Weighted clusters for the spin-1/2 J–Q model on the stacked triangular lattice, J = (0.8, 1), Q = 0.5

Spins 1/2 sit on the infinite stacked triangular lattice (identical layers directly above each other). Its 3D cell has one site (A), and A(1,0,0) is A shifted by (1,0,0) cells. Each cell's four bonds form two symmetry classes:
class 1, J₁ = 0.8: A–A(1,0,0), A–A(0,1,0), A–A(1,−1,0) (in a layer, making sheets)
class 2, J₂ = 1: A–A(0,0,1) (between layers, making chains)
H = Σ J Sᵢ·Sⱼ − Q Σ R counts each bond once, with Q = 0.5 and ħ = 1. Each cell has a term R on the rings A–A(0,0,1)–A(0,1,1)–A(0,1,0), A–A(0,0,1)–A(1,−1,1)–A(1,−1,0) and A–A(0,0,1)–A(1,0,1)–A(1,0,0). On a ring 1–2–3–4, R = Π₁₂Π₃₄ + Π₁₄Π₂₃, with the singlet projector Πᵢⱼ = 1/4 − Sᵢ·Sⱼ. Bound the ground-state energy per site, e.

Bounds are rounded outwards (lower ones down, upper ones up). Gaps and percentages come from the printed numbers.

Let c₁, c₂ be the means of ⟨S·S⟩ over each class and r that of ⟨R⟩ over the rings. Then e = 2.4 c₁ + c₂ − 1.5 r. One bond has S·S = −3/4, 1/4 at total spin 0, 1, with levels −0.6, 0.2 in class 1; −0.75, 0.25 in class 2. R lies between 0 and 3/2. Term by term, e ≥ −3 × 0.6 − 4 × 0.75 = −4.8000.

Any state bounds e from above. These repeat a unit along the given cell vectors, perhaps with commuting or disjoint gates on top, so that interval arithmetic can evaluate them on the infinite lattice.
optimized unit | repeated by | e ≤
six unentangled spins | (2,−1,0) (1,1,0) (0,0,2) | −1.1359
one 16-site cluster | (3,−2,0) (1,2,0) (0,0,2) | −1.5090
one 6-site cluster joined by one 4-site and one 2-site gate | (2,−1,0) (1,1,0) (0,0,2) | −1.5286

For Anderson's cluster bound, spread one cell's total couplings, 2.4 for c₁, 1 for c₂ and −1.5 for r, over the matching terms in a cluster, to make an operator W. Averaged over its symmetry copies, ⟨W⟩ = e in the ground state, so e ≥ λ for its lowest eigenvalue λ. The weights can be tuned, and other terms added with weights that cancel over equivalent places, since neither changes that average. These are six of 39 clusters tried with tuned weights, each the best trade-off of bound and simplicity in its size range, except III, picked as a weaker contrast:
I, a square with two of its 20 neighbours: A, A(1,0,0), A(1,0,1), A(0,0,1), A(0,1,0), A(1,−1,0)
II, a class-1 bond with six of its twelve neighbours: A, A(1,0,0), A(0,1,0), A(1,−1,0), A(0,0,1), A(0,0,−1), A(1,0,1), A(1,0,−1)
III, a class-1 triangle with six of its 15 neighbours: A, A(1,0,0), A(0,1,0), A(0,0,1), A(0,0,−1), A(1,0,1), A(1,0,−1), A(0,1,1), A(0,1,−1)
IV, A with its eight neighbours and two further sites: A, A(−1,0,0), A(0,−1,0), A(−1,1,0), A(1,0,0), A(0,1,0), A(1,−1,0), A(0,0,1), A(0,0,−1), A(−1,0,1), A(−1,0,−1)
V, a class-1 triangle with ten of its 15 neighbours: A, A(1,0,0), A(0,1,0), A(1,1,0), A(1,−1,0), A(2,0,0), A(2,−1,0), A(0,0,1), A(0,0,−1), A(0,1,1), A(0,1,−1), A(1,0,1), A(1,0,−1)
VI, a class-2 bond with its 14 neighbours: A, A(0,0,1), A(0,0,−1), A(0,0,2), A(1,0,0), A(−1,0,0), A(0,1,0), A(0,−1,0), A(1,−1,0), A(−1,1,0), A(1,0,1), A(−1,0,1), A(0,1,1), A(0,−1,1), A(1,−1,1), A(−1,1,1)

The table has certified lower bounds on e, with the number of free weights in brackets. The gap is from a row's best bound to the best trial state's energy, relative to 1.3411, that state's depth below the infinite-temperature energy −0.1875.
cluster | sites | bonds by class | equal weights | tuned weights | added pair terms | added four-site terms | gap | seconds
I | 6 | 6+2 | −3.1743 | −2.9107 (2) | −2.9080 (3) | −2.8789 (4) | 101% | <0.1
II | 8 | 7+4 | −2.9435 | −2.1407 (2) | −2.1035 (3) | −2.0825 (6) | 41% | 0.3
III | 9 | 9+6 | −2.2096 | −2.1620 (1) | none free | −2.1552 (3) | 47% | 0.2
IV | 11 | 14+4 | −2.9341 | −1.9994 (8) | −1.9316 (18) | −1.8838 (160) | 26% | 17
V | 13 | 18+6 | −2.1950 | −1.9207 (10) | −1.8792 (21) | not run | 26% | 3
VI | 16 | 24+9 | −2.6717 | −1.8834 (4) | −1.8667 (6) | not run | 25% | 14
On VI, tuned weights close 69% of the gap from −2.6717 and added pair terms 1.5%. The 8 sites of II beat the 9 of III by 0.0727.

Number the sites of VI from 1 to 16. Each row's terms share its weight evenly.
for | terms | equal weight | mean in a ground state of that W | tuned weight
c₁ | 1–5, 1–6, 1–7, 1–8, 1–9, 1–10, 2–11, 2–12, 2–13, 2–14, 2–15, 2–16 | 1.2 | −0.065 | 1.6
c₁ | 5–7, 5–9, 6–8, 6–10, 7–10, 8–9, 11–13, 11–15, 12–14, 12–16, 13–16, 14–15 | 1.2 | −0.135 | 0.8
c₂ | 1–2 | 1/9 | −0.695 | 0.2
c₂ | 1–3, 2–4 | 2/9 | −0.092 | 1.7
c₂ | 5–11, 6–12, 7–13, 8–14, 9–15, 10–16 | 2/3 | −0.697 | −0.9
r | 1–2–11–5, 1–2–13–7, 1–2–15–9, 6–12–2–1, 8–14–2–1, 10–16–2–1 | −0.75 | 1.205 | −1.8
r | 6–12–14–8, 6–12–16–10, 7–13–11–5, 8–14–15–9, 9–15–11–5, 10–16–13–7 | −0.75 | 1.289 | 0.3
Equal weights let c₂ be −0.697 on 5–11 but −0.092 on the equivalent 1–3. Tuning gives these two terms the weights −0.15 and 0.85, and both means become −0.436 in a mixture of the tuned W's lowest states. For total Sᶻ = 0, 1, 2, 3, 4, W's lowest levels are −1.8842, −1.8739, −1.8684, −1.8628, −1.8580, and no other sector goes below the least of them. With these rounded weights, interval Cholesky factorization proves W ≥ −1.8842, so e ≥ −1.8842. The table's −1.8834 comes from a separate certificate, with the weights tuned to seven decimals.

That optimum still tells apart operators that the lattice makes equivalent. Added terms equalize the set below.
added terms | mean beforehand | weight
S·S on 1–11, 1–12, 1–13, 1–14, 1–15, 1–16, 2–5, 2–6, 2–7, 2–8, 2–9, 2–10 | 0.110 | −0.62
S·S on 3–5, 3–6, 3–7, 3–8, 3–9, 3–10, 4–11, 4–12, 4–13, 4–14, 4–15, 4–16 | 0.119 | 0.88
S·S on 5–13, 5–15, 6–14, 6–16, 7–11, 7–16, 8–12, 8–15, 9–11, 9–14, 10–12, 10–13 | 0.031 | −0.26
The seven earlier weights are now 2, 0.4, 0.42, 1.77, −1.19, −1.6, 0.1. With this rounding, W ≥ −1.8671, so e ≥ −1.8671, a gain of 0.0171. The table's −1.8667 comes from a separate certificate, with the weights tuned to seven decimals.

The best lower bound is the table's entry for VI with added pair terms, whose certificate isn't printed. So −1.8667 ≤ e ≤ −1.5286, which is 0.3927 to 0.7308 below the unentangled state's −1.1359. Diagonalizing 16 sites with periods (2,0,1) (2,−2,−1) (0,2,−2) gives an uncertified −1.7192.
uncertified mean | optimum of cluster VI | best trial state | difference × coefficient in e
c₁ | −0.1240 | −0.0952 | 0.0691
c₂ | −0.4406 | −0.4001 | 0.0405
r | 0.7522 | 0.6001 | 0.2282
The last column adds up to 0.3378, which differs from cluster VI's gap of 0.3381 owing to rounding.

Retuning cluster V, without added terms, at other values of Q gives these bounds, beside its uncertified means:
Q | e ≥ | c₁ | c₂ | r
−0.1 | −0.6138 | −0.19 | −0.33 | 0.54
0.1 | −1.0050 | −0.15 | −0.42 | 0.72
0.3 | −1.4532 | −0.13 | −0.44 | 0.77
0.7 | −2.3965 | −0.11 | −0.45 | 0.80
0.9 | −2.8764 | −0.11 | −0.45 | 0.80
1.3 | −3.8423 | −0.10 | −0.45 | 0.81
Used as a trial state at another Q, the original ground state has energy e + (−3r)(Q − 0.5), which can't be below that row's bound. Since e ≤ −1.5286, Q = 1.3 gives r ≤ (−3.8423 + 1.5286)/(−2.4) ≤ 0.965 and Q = −0.1 gives r ≥ (−0.6138 + 1.5286)/1.8 ≥ 0.508.